Testing the correlations of four spins 3/2

Let Cᵢⱼ = 4⟨Sᵢ·Sⱼ⟩, with ħ = 1. Does any state have these values?
  (a) C₁₂ = −13.2, C₁₃ = −5.7, C₁₄ = −2.3, C₂₃ = −2.6, C₂₄ = −1.2, C₃₄ = −12.2
  (b) C₁₂ = −14.3, C₁₃ = 2.3, C₁₄ = −8.8, C₂₃ = −9.3, C₂₄ = 1.8, C₃₄ = −12.8
  (c) C₁₂ = −7.5, C₁₃ = −7.5, C₁₄ = 0, C₂₃ = 0, C₂₄ = −7.5, C₃₄ = −6.3
  (d) C₁₂ = −8.3, C₁₃ = −1.9, C₁₄ = −2.3, C₂₃ = −5.1, C₂₄ = −2.9, C₃₄ = −9.9

(a) Each lies in a pair's range, [−15, 9]. The total spin S of a group fixes Σ Sᵢ·Sⱼ over its pairs at [S(S+1) − Σ s(s+1)]/2, and two groups with largest spins a ≥ b have a scalar product of at least −b(a + 1). So sums of C have floors, which the tables test on each group of sites.

For three sites, the sum over all pairs is at least 4·(3/4 − 3·(15/4))/2, at S = 1/2. The sum from each site in turn to the rest, such as C₁₂ + C₁₃, is at least 4·(−3/2)·4.
sites | all pairs ≥ −21 | each site with the rest ≥ −24
1 2 3 | −21.5 | −18.9, −15.8, −8.3
1 2 4 | −16.7 | −15.5, −14.4, −3.5
1 3 4 | −20.2 | −8, −17.9, −14.5
2 3 4 | −16 | −3.8, −14.8, −13.4

So no state has them: C₁₂ + C₁₃ + C₂₃ = −13.2 − 5.7 − 2.6 = −21.5 is 2.4% beyond its floor.

(b) Each lies in a pair's range, [−15, 9].

sites | all pairs ≥ −21 | each site with the rest ≥ −24
1 2 3 | −21.3 | −12, −23.6, −7
1 2 4 | −21.3 | −23.1, −12.5, −7
1 3 4 | −19.3 | −6.5, −10.5, −21.6
2 3 4 | −20.3 | −7.5, −22.1, −11

So no state has them: C₁₂ + C₁₃ + C₂₃ = −14.3 + 2.3 − 9.3 = −21.3 is 1.4% beyond its floor, and is one of two sums in this table that fail.

(c) Each lies in a pair's range, [−15, 9].

sites | all pairs ≥ −21 | each site with the rest ≥ −24
1 2 3 | −15 | −15, −7.5, −7.5
1 2 4 | −15 | −7.5, −15, −7.5
1 3 4 | −13.8 | −7.5, −13.8, −6.3
2 3 4 | −13.8 | −7.5, −6.3, −13.8

For four sites, the sum over all pairs is at least 4·(0 − 4·(15/4))/2, at S = 0. The sum from each site in turn to the rest, such as C₁₂ + C₁₃ + C₁₄, is at least 4·(−3/2)·(11/2). The three ways of splitting them into two pairs give sums such as C₁₃ + C₁₄ + C₂₃ + C₂₄, of at least 4·(−3)·4.
sites | all pairs ≥ −30 | each site with the rest ≥ −33 | two against two ≥ −48
1 2 3 4 | −28.8 | −15, −15, −13.8, −13.8 | −15, −13.8, −28.8

All pass, which alone proves nothing. They belong to the mixture of 50% (1,3)(2,4), 30% (1,2)(3,4) and 20% (1,2)↓₃↑₄, where (i,j) is a singlet and an arrow a fully polarized spin.

(d) Each lies in a pair's range, [−15, 9].

sites | all pairs ≥ −21 | each site with the rest ≥ −24
1 2 3 | −15.3 | −10.2, −13.4, −7
1 2 4 | −13.5 | −10.6, −11.2, −5.2
1 3 4 | −14.1 | −4.2, −11.8, −12.2
2 3 4 | −17.9 | −8, −15, −12.8

sites | all pairs ≥ −30 | each site with the rest ≥ −33 | two against two ≥ −48
1 2 3 4 | −30.4 | −12.5, −16.3, −16.9, −15.1 | −12.2, −25.6, −23

So no state has them: C₁₂ + C₁₃ + C₁₄ + C₂₃ + C₂₄ + C₃₄ = −8.3 − 1.9 − 2.3 − 5.1 − 2.9 − 9.9 = −30.4 is 1.3% beyond its floor.